An exciton in a square quantum well in a magnetic field

An electron and a hole with m_h/m_e = 4 lie between hard walls at z = 0 and 0.125. With p their relative momentum in the plane and r their distance, H = ½(p + A)² − 0.4∂²/∂z_e² − 0.1∂²/∂z_h² − 1/r, and A = 2.5(−y, x), in effective atomic units. In the continuum, enclose E, the lowest level with L_z = 0 that is even about the midplane, measured from 32π² + 2.5.

Bounds are rounded outwards (lower ones down, upper ones up), with the costs Δ rounded down, and θ and the lowest K up. Percentages come from the printed bounds, and the one after “at most” is rounded up.

With ρ the distance in the plane, 1/r ≤ 1/ρ, and dropping the diamagnetic term gives the two-dimensional level n = 1/2, E ≥ −2 − 2.5, the last term being B(L_z − 1)/2.

Subband n is sin(nπz/0.125). The next six pairs of electron and hole subbands of even parity, (1, 3), (2, 2), (1, 5), (2, 4), (3, 1) and (3, 3), cost 8/5, 3, 24/5, 27/5, 32/5 and 8 times 32π² more than the lowest, or at least Δ = 505, 947, 1515, 1705, 2021 and 2526. Hydrogen's ground state and the diamagnetic inequality give ⟨1/r⟩ ≤ √(2⟨K⟩) for the whole kinetic energy K. The ratio of that bound to K's excess over the threshold falls as K grows. So in the higher subbands it is greatest at their lowest K, about 824, where it's √1648/505 ≤ θ = 0.081. So 0.919Δ is left after the attraction. Let V(ρ) be the elements of 1/r from the lowest subband, with V₁ the diagonal one. Keeping that subband alone, the planar well of depth V₁ bounds E from above. Completing a square with each higher subband's remaining cost gives the deeper well W = V₁ + ΣV²/(0.919Δ), which bounds it from below. The table shows three of the V. Its W sums five, unrounded, and charges the rest of the variance to the sixth Δ.
ρ | 1/ρ | V₁ | V to (1, 3) | V to (2, 2) | V to (1, 5) | variance of 1/r | W | 1.06/ρ − 0.46 + 3.125ρ²
0.005 | 200 | 64.1 | −13 | 26 | −0.28 | 2600 | 66.1 | 212
0.009 | 111 | 50.6 | −9.1 | 17 | −0.26 | 870 | 51.3 | 117
0.02 | 50.0 | 33.4 | −4.3 | 7.8 | −0.22 | 130 | 33.5 | 52.5
0.03 | 33.3 | 25.7 | −2.5 | 4.5 | −0.18 | 38 | 25.7 | 34.9
0.05 | 20.0 | 17.5 | −1.0 | 1.8 | −0.11 | 5.9 | 17.5 | 20.7
0.09 | 11.1 | 10.5 | −0.29 | 0.50 | −0.040 | 0.42 | 10.5 | 11.3
0.2 | 5.00 | 4.94 | −0.034 | 0.058 | −0.0059 | 0.0058 | 4.94 | 4.97
0.3 | 3.33 | 3.31 | −0.011 | 0.018 | −0.0019 | 5.6e-4 | 3.31 | 3.35
0.6 | 1.67 | 1.66 | −0.0014 | 0.0023 | −2.5e-4 | 9.3e-6 | 1.66 | 2.43
1 | 1.00 | 0.999 | −3.0e-4 | 5.1e-4 | −5.5e-5 | 4.4e-7 | 0.999 | 3.73
The last column is proved to exceed W, so E ≥ −2.5 + 0.46 − 1.06²/(2·0.5²) ≥ −4.29. The mean squared separation along z is (1/64)·(1/6 − 1/π²) ≈ 0.001021, so far out V₁ ≈ 1/ρ − 5.11e-4/ρ³.

Fine staircases put V₁'s level between −3.33109 and −3.32792, so E ≤ −3.32792. All the V² add up to the variance of 1/r in the lowest subband, so W's sum can stop after a few terms, with the remainder charged to the next Δ:
terms | next Δ | lower | gap/binding | seconds
0 | 505 | −3.33888 | 0.33% | 0.4
1 | 947 | −3.33553 | 0.23% | 0.4
2 | 1515 | −3.33454 | 0.20% | 0.4
3 | 1705 | −3.33435 | 0.19% | 0.4
5 | 2526 | −3.33393 | 0.18% | 0.4
So one subband misses at most 0.19% of the binding energy, which is taken at the upper bound. The staircases' own error is 53% of the last gap.

The one-subband state has ⟨ρ⟩ ≈ 0.400 and ⟨V₁⟩ ≈ 4.08, and ⟨V²⟩/Δ is 0.29/505 ≈ 5.7e-4 for (1, 3), 1.0/947 ≈ 0.0011 for (2, 2), 7.9e-4/1515 ≈ 5.2e-7 for (1, 5), 0.098/1705 ≈ 5.7e-5 for (2, 4) and 0.29/2021 ≈ 1.4e-4 for (3, 1) (uncertified).

Scaling the width, with each E measured from its own subband:
width | θ | lower | upper | gap/binding
0.0375 | 0.025 | −3.58255 | −3.58056 | 0.056%
0.075 | 0.049 | −3.46522 | −3.46175 | 0.10%
0.1 | 0.065 | −3.39663 | −3.39197 | 0.14%
0.125 | 0.081 | −3.33393 | −3.32792 | 0.18%
0.15 | 0.097 | −3.27614 | −3.26861 | 0.23%